Ground-state bootstrap of a soft mode with two components

On the whole of ℝ², with ħ = 1, H = ½(p_x² + p_y²) + V and
  V = −(x² + y²) − 0.5(x² + y²)² − 0.25x²y² + 0.5(x² + y²)³ − 2(x³ − 3xy²).
Bound the ground energy E₀ on both sides.

Bounds, including derived ones, are rounded outwards (lower ones down, upper ones up). Widths and growth factors come from the printed numbers, and keep two significant digits.

Expanded, V = 0.5x⁶ + 1.5x⁴y² + 1.5x²y⁴ + 0.5y⁶ − 0.5x⁴ − 1.25x²y² − 0.5y⁴ − 2x³ + 6xy² − x² − y². The ground state is invariant under y → −y. The partial derivatives of V are
  V_x = 3x⁵ + 6x³y² + 3xy⁴ − 2x³ − 2.5xy² − 6x² + 6y² − 2x
  V_y = 3x⁴y + 6x²y³ + 3y⁵ − 2.5x²y − 2y³ + 12xy − 2y
Stationarity, ⟨[H, O]⟩ = 0, gives
  O = xp_x: ⟨p_x²⟩ = 3⟨x⁶⟩ + 6⟨x⁴y²⟩ + 3⟨x²y⁴⟩ − 2⟨x⁴⟩ − 2.5⟨x²y²⟩ − 6⟨x³⟩ + 6⟨xy²⟩ − 2⟨x²⟩
  O = yp_y: ⟨p_y²⟩ = 3⟨x⁴y²⟩ + 6⟨x²y⁴⟩ + 3⟨y⁶⟩ − 2.5⟨x²y²⟩ − 2⟨y⁴⟩ + 12⟨xy²⟩ − 2⟨y²⟩
  O = p_x: 3⟨x⁵⟩ + 6⟨x³y²⟩ + 3⟨xy⁴⟩ − 2⟨x³⟩ − 2.5⟨xy²⟩ − 6⟨x²⟩ + 6⟨y²⟩ − 2⟨x⟩ = 0
So E₀ = ⟨ε⟩, with ε = 2x⁶ + 6x⁴y² + 6x²y⁴ + 2y⁶ − 1.5x⁴ − 3.75x²y² − 1.5y⁴ − 5x³ + 15xy² − 2x² − 2y².

Every state has ⟨O†O⟩ ≥ 0, and the ground state also has ⟨O†[H, O]⟩ ≥ 0, as O cannot lower its energy. For O = ∂_x + W, with a polynomial W, these are ⟨P⟩ ≥ 0 and ⟨N⟩ ≥ 0, where
  P = xV_x + W² − W_x, N = ½V_xx − 2WV_x + 0.5|∇W|², and likewise in the other variables.

From below:
  O = ∂_x + 0.1 − 0.3x − 0.8x² + 0.7y² + 0.8x³ + 0.8xy²: P₁ = 3.64x⁶ + 7.28x⁴y² + 3.64x²y⁴ − 1.28x⁵ − 0.16x³y² + 1.12xy⁴ − 1.84x⁴ − 4.1x²y² + 0.49y⁴ − 5.36x³ + 5.74xy² − 4.47x² − 0.66y² + 1.54x + 0.31
  O = ∂_y − 0.3y + 1.4xy + 0.8x²y + 0.8y³: P₂ = 3.64x⁴y² + 7.28x²y⁴ + 3.64y⁶ + 2.24x³y² + 2.24xy⁴ − 1.02x²y² − 2.48y⁴ + 11.16xy² − 0.8x² − 4.31y² − 1.4x + 0.3
  ε − 0.5P₁ − 0.5P₂ = 0.18x⁶ + 0.54x⁴y² + 0.54x²y⁴ + 0.18y⁶ + 0.64x⁵ − 1.04x³y² − 1.68xy⁴ − 0.58x⁴ − 1.19x²y² − 0.505y⁴ − 2.32x³ + 6.55xy² + 0.635x² + 0.485y² − 0.07x − 0.305
This equals −3.5 + Σ vᵀGv, where the positive pivots of G's Gaussian elimination show that it is a sum of squares:
  v = (xy², x³, y², x², x, 1), G = [0.43236, 0.0884, −0.4752, −0.0787, −0.6826, 0.8043; 0.0884, 0.18, −0.1319, 0.32, −0.6606, −0.2518; −0.4752, −0.1319, 0.7, 0.0636, 0.9187, −1.0395; −0.0787, 0.32, 0.0636, 0.7412, −0.9082, −1.112; −0.6826, −0.6606, 0.9187, −0.9082, 2.859, −0.035; 0.8043, −0.2518, −1.0395, −1.112, −0.035, 3.195], pivots ≈ 0.43, 0.16, 0.17, 0.015, 0.015, 0.088
  v = (y³, x²y, xy, y), G = [0.18, 0.05382, −0.3648, −0.6025; 0.05382, 0.3632, −0.3094, −0.5325; −0.3648, −0.3094, 1.113, 1.552; −0.6025, −0.5325, 1.552, 2.564], pivots ≈ 0.18, 0.35, 0.26, 0.13
Hence E₀ ≥ −3.5.

From above:
  O = ∂_x + 3.1x: N₃ = −18.6x⁶ − 37.2x⁴y² − 18.6x²y⁴ + 19.9x⁴ + 24.5x²y² + 1.5y⁴ + 37.2x³ − 37.2xy² + 9.4x² − 1.25y² − 6x + 3.805
  O = ∂_y + 3.2y: N₄ = −19.2x⁴y² − 38.4x²y⁴ − 19.2y⁶ + 1.5x⁴ + 25x²y² + 20.3y⁴ − 76.8xy² − 1.25x² + 9.8y² + 6x + 4.12
  −ε − 0.13N₃ − 0.13N₄ = 0.418x⁶ + 1.332x⁴y² + 1.41x²y⁴ + 0.496y⁶ − 1.282x⁴ − 2.685x²y² − 1.334y⁴ + 0.164x³ − 0.18xy² + 0.9405x² + 0.8885y² − 1.03025
This equals −1.56 + Σ vᵀGv:
  v = (xy², x³, y², x², x, 1), G = [1.41, 0.666, 0, 0, −1.36, −0.09; 0.666, 0.418, 0, 0, −0.788, −0.02; 0, 0, 0.03, 0.0175, 0, −0.03925; 0, 0, 0.0175, 0.294, 0.102, −0.332; −1.36, −0.788, 0, 0.102, 1.6045, 0; −0.09, −0.02, −0.03925, −0.332, 0, 0.52975], pivots ≈ 1.4, 0.10, 0.030, 0.28, 0.051, 0.070
  v = (y³, y), G = [0.496, −0.682; −0.682, 0.967], pivots ≈ 0.50, 0.029
Hence E₀ ≤ 1.56.

Give weight 1 to x and y and weight 3 to each momentum. Both conditions, for all O up to a total weight, and stationarity, for products of two such O, form a semidefinite program in the moments. Its least and greatest ⟨H⟩ bound E₀, and its duals are checked exactly. The width between the bounds is relative to the zero-point energy, E₀ − min V ≈ 5.21.

constraints | free moments | lower | upper | width | seconds
⟨V⟩ with position moments only | 15 | −6.0901 | none | — | 0.02
weight 3, without ⟨O†[H, O]⟩ ≥ 0 | 14 | −2.92 | none | — | 0.02
weight 3 (12 operators) | 19 | −2.92 | 1.02 | 0.76 | 0.05
weight 4 (21 operators) | 34 | −1.23 | −0.006 | 0.23 | 0.1
weight 5 (33 operators) | 52 | −0.99 | −0.35 | 0.12 | 0.3
weight 6 (51 operators) | 70 | −0.8896 | −0.62 | 0.052 | 0.8
weight 7 (75 operators) | 97 | −0.88484 | −0.817 | 0.013 | 3
weight 8 (105 operators) | 130 | −0.8846526 | −0.8792 | 0.0010 | 9
weight 9 (145 operators) | 161 | −0.88464663 | −0.8846432 | 6.6×10⁻⁷ | 41
weight 10 (195 operators) | 205 | −0.88464649 | −0.88464646 | 5.8×10⁻⁹ | 120

Trial states give E₀ ≤ −0.75 (Hartree product) and E₀ ≤ −0.8846450 (44 oscillator states a variable). The bootstrap's upper bound passes the first at weight 7.

With constraints left out at weight 7, each bound's distance from the opposite end of the best interval, [−0.88464649, −0.88464646], grows by the factor in brackets:

restriction | lower | upper
no product of two momenta | −0.8862 (×8.0) | −0.63 (×3.8)
no O above weight 3 mixes variables | −1.02 (×700) | −0.17 (×11)
⟨O†O⟩ only without momenta | −0.8928 (×42) | −0.68 (×3.0)
⟨O†O⟩ only to weight 6 | −0.8864 (×9.1) | −0.72 (×2.4)
no O of weight 7 acts on y | −0.8886 (×20) | −0.65 (×3.5)

The same constraints bound other means. The further columns are uncertified.

mean of | certified at weight 7 | a loose optimum at weight 3, without ⟨O†[H, O]⟩ ≥ 0 | Hartree product state
x | [−0.35, −0.09] | −0.013 | −0.62
x² | [0.60, 0.76] | 1.04 | 0.50
y² | [0.84, 1.01] | 1.03 | 1.18
x²y² | [0.443, 0.513] | 0.58 | 0.59
x⁴ | [0.72, 1.11] | 1.65 | 0.43
p_x² | [1.80, 1.98] | 1.55 | 2.27

O = y − 0.31xy − 0.17x²y − 0.18y³ has zero mean, ⟨O[H, O]⟩ ≤ 0.1978 and ⟨O²⟩ ≥ 0.5636, so E₁ − E₀ ≤ 0.351 (diagonalization gives 0.231). The variance of y is at least 0.84, so the dipole sum rule makes its polarizability at least 4 × 0.84² ≥ 2.822. The harmonic approximation min V + ½Σω, with min V ≈ −6.090 and ω ≈ 5.30, 6.76, gives −0.06, which is provably too high.